How low can the energy of BF₃ go?

32 nonrelativistic electrons move in the continuum among 4 fixed point nuclei: three of charge 9 and one of charge 5. All Coulomb terms are included. E is the infimum of the ground-state energy, in hartrees, over all positions of the nuclei at which balls around them don't overlap, of radius 1 bohr for F and 1 bohr for B. Bound it by hand.

Final and intermediate bounds are rounded outwards (lower ones down, upper ones up) unless marked ≈, with the constant K rounded down. Gaps come from the printed bounds.

1. The united atom. Drop every repulsion, and give a nucleus of charge Z the share Z/32 of the kinetic energy. The Hamiltonian becomes an average of bare atoms of charge 32, whose shells fill as 2, 8, 18, 4:
E ≥ −512·(2 + 8/4 + 18/9 + 4/16) = −3200.

2. The nearest nucleus. The potential is linear in each nuclear charge, so at worst each is 0 or 9. By Baxter's inequality the whole potential energy is at least −Σ 19/dᵢ, where dᵢ is electron i's distance from the nearest nucleus. The kinetic energy at density ρ is at least K∫ρ^(5/3) (Lieb–Thirring), with K = 2.23 (Frank, Hundertmark, Jex and Nam), and Kρ^(5/3) − Wρ ≥ −cW₊^(5/2) with c = 0.4(0.6/K)^(3/2). Here c ≤ 0.0559. For W = 19/d − 19/0.43, ∫W₊^(5/2) ≤ 4·(5π²/4)·19^(5/2)·√0.43 ≤ 50920, so
E ≥ −0.0559·50920 − 32·19/0.43 ≥ −4261.

3. Neutral balls. By Lieb and Oxford, Σ 1/rᵢⱼ averages at least the Hartree energy D less 1.68∫ρ^(4/3). Since 1.68ρ^(4/3) ≤ 0.27ρ^(5/3) + 0.84²ρ/0.27, that costs 0.84²·32/0.27 ≤ 83.63 and leaves K = 1.96, with c ≤ 0.0678. Replace D by its tangent at a set of spherical clouds, each of which screens one nucleus to W = Z(1 − r/R)²/r within a radius R that fits in its ball. By Newton's theorem the clouds' mutual energy cancels the nuclear repulsion. Each cloud's own energy is 2Z²/(3R), and ∫W^(5/2) = (2048π/693)Z^(5/2)√R.
F, with R = 0.79: 2·9²/(3·0.79) + 0.0678·(2048π/693)·9^(5/2)·√0.79 ≤ 204.4
B, with R = 0.96: 2·5²/(3·0.96) + 0.0678·(2048π/693)·5^(5/2)·√0.96 ≤ 51.84
So E ≥ −3·204.4 − 51.84 − 83.63 ≥ −749.

4. Separate atoms as the trial state. For this bound, take the fillings 1s² 2p⁶ 2s¹ and 1s² 2p³, which needn't be the atom's own. Average over determinants and drop exchange. By Newton's theorem each pair repels by at most ⟨1/r⟩ of its later member, so each subshell sees a point charge Z* and can be hydrogenic. Within a nodeless one there is a further factor 1 − C(4n, 2n)/16ⁿ, at most 5/8 for 1s and 0.73 for 2p. Some combination of hydrogenic 1s and 2s is orthogonal to the 1s already chosen, and serves as 2s with energy at most −Z*²/8.
F 1s²: Z* = 9 − 5/16 = 8.6875, energy −2·8.6875²/2 ≤ −75.47
F 2p⁶: Z* = 9 − 2 − 2.5·0.73 = 5.175, energy −6·5.175²/8 ≤ −20.08
F 2s¹: Z* = 9 − 8 = 1, energy −1²/8 ≤ −0.12
B 1s²: Z* = 5 − 5/16 = 4.6875, energy −2·4.6875²/2 ≤ −21.97
B 2p³: Z* = 5 − 2 − 0.73 = 2.27, energy −3·2.27²/8 ≤ −1.93
Adding the atoms, E ≤ −3·95.67 − 23.9 ≤ −310.

Result: −749 ≤ E ≤ −310. Relative to the trial state's total binding, 310, the gaps are 932% (united atom), 1275% (Baxter and Lieb–Thirring) and 142% (neutral balls). Step 1 isn't extensive: for 2 copies of BF₃ the united atom gives −2048·(2 + 8/4 + 18/9 + 32/16 + 4/25) ≈ −16710, below step 2's −8522.